Intermediate Hamiltonians for a Coulomb potential with delayed screening

In the continuum in three dimensions, H = −½∇² + V(r) in atomic units, with V(r) = −(1/r + 1)e^(−r). Bound the lowest level E with ℓ = 0, by splitting off a solvable Coulomb Hamiltonian H₀ and projecting the rest on N functions. Errors, in brackets, are relative to the binding energy.

Bounds are rounded outwards (lower ones down, upper ones up), and the Sturmians' κ and Z in the safe direction. Errors come from the printed numbers.

Write H = H₀ + W with W > 0. By Cauchy–Schwarz, W ≥ Σ|i⟩(B⁻¹)ᵢⱼ⟨j| for any N functions, where Bᵢⱼ = ⟨i|1/W|j⟩. Bazley takes H₀'s lowest eigenstates, so the levels are bounded below by those of an N×N matrix, but capped at the first level of H₀ that is left out. Ritz's upper bound uses ⟨i|W|j⟩ in place of B⁻¹. Integrals and eigenvalues are enclosed in interval arithmetic, and errors are measured from the middle of a validated node count's interval. The tables give that matrix's lowest eigenvalue, the cap, and the resulting bounds.

For ℓ = 0, −0.24196187 < E < −0.24196186. The base potential −1.05/r leaves W = 1.05/r − (1 + r)e^(−r)/r. H₀'s levels begin −0.55125, −441/3200 and −49/800, and its first two reduced radial functions are r e^(−21r/20) and (1 − 21r/40)r e^(−21r/40). In the first, ⟨1/W⟩ ≈ 3.24996, whose inverse 0.307696 replaces ⟨W⟩ = 3691611/11916400 ≈ 0.309792. For N = 2, with normalized functions, B ≈ [[3.249961, −0.1539605], [−0.1539605, 5.751137]] and B⁻¹ ≈ [[0.308087, 0.00824762], [0.00824762, 0.174099]].
N | matrix's lowest | cap | lower | Ritz
1 | −0.24355 | −441/3200 | −0.2436 (0.68%) | −0.24145 (0.21%)
2 | −0.24341 | −49/800 | −0.2435 (0.64%) | −0.24181 (0.063%)
3 | −0.24339 | −441/12800 | −0.2434 (0.59%) | −0.24183 (0.054%)
4 | −0.24338 | −0.02205 | −0.2434 (0.59%) | −0.24184 (0.050%)
6 | −0.24337 | −9/800 | −0.2434 (0.59%) | −0.24184 (0.050%)

Bound Coulomb states are not complete, but the Sturmians Sₙ, which are r e^(−κr) times Laguerre polynomials orthonormal in the weight 1/r, are. With a base −Z/r, they make H₀ + ½κ² diagonal, with entries κ(n + 1) − Z for n = 0, 1, …. Projecting W on Sₙ/r then proves E ≥ −½κ² if that diagonal plus B⁻¹ is positive, and no omitted entry is negative. Any Z ≥ 1 keeps W positive, and Z is taken about as large as the omitted entries allow. The Ritz column uses its own κ, at which −½κ² is its result. For N = 1, κ = 0.711 and Z = 1.41 give the entries −0.699 and 0.012, and B⁻¹ ≈ 0.699364 lifts the first to 0.00036. For N = 2, κ = 0.6975 and Z = 2 give the entries −1.3025, −0.605 and 0.0925. Then B ≈ [[0.7516497, 0.1262357], [0.1262357, 0.6623166]], and the sum [[0.0719013, −0.261957], [−0.261957, 0.954780]] has determinant 0.000028.
N | κ | Z | lower | Sturmian Ritz | time
1 | 0.711 | 1.41 | −0.253 (4.6%) | −0.124 (49%) | 40 ms
2 | 0.6975 | 2 | −0.2433 (0.55%) | −0.229 (5.4%) | 0.1 s
3 | 0.6958 | 2.7 | −0.24207 (0.045%) | −0.2407 (0.52%) | 0.2 s
4 | 0.695688 | 3.4 | −0.241991 (0.012%) | −0.241874 (0.036%) | 0.2 s
6 | 0.6956558 | 4.8 | −0.2419685 (0.0027%) | −0.241929 (0.014%) | 0.5 s
From below, two Sturmians beat the best result with six bound states.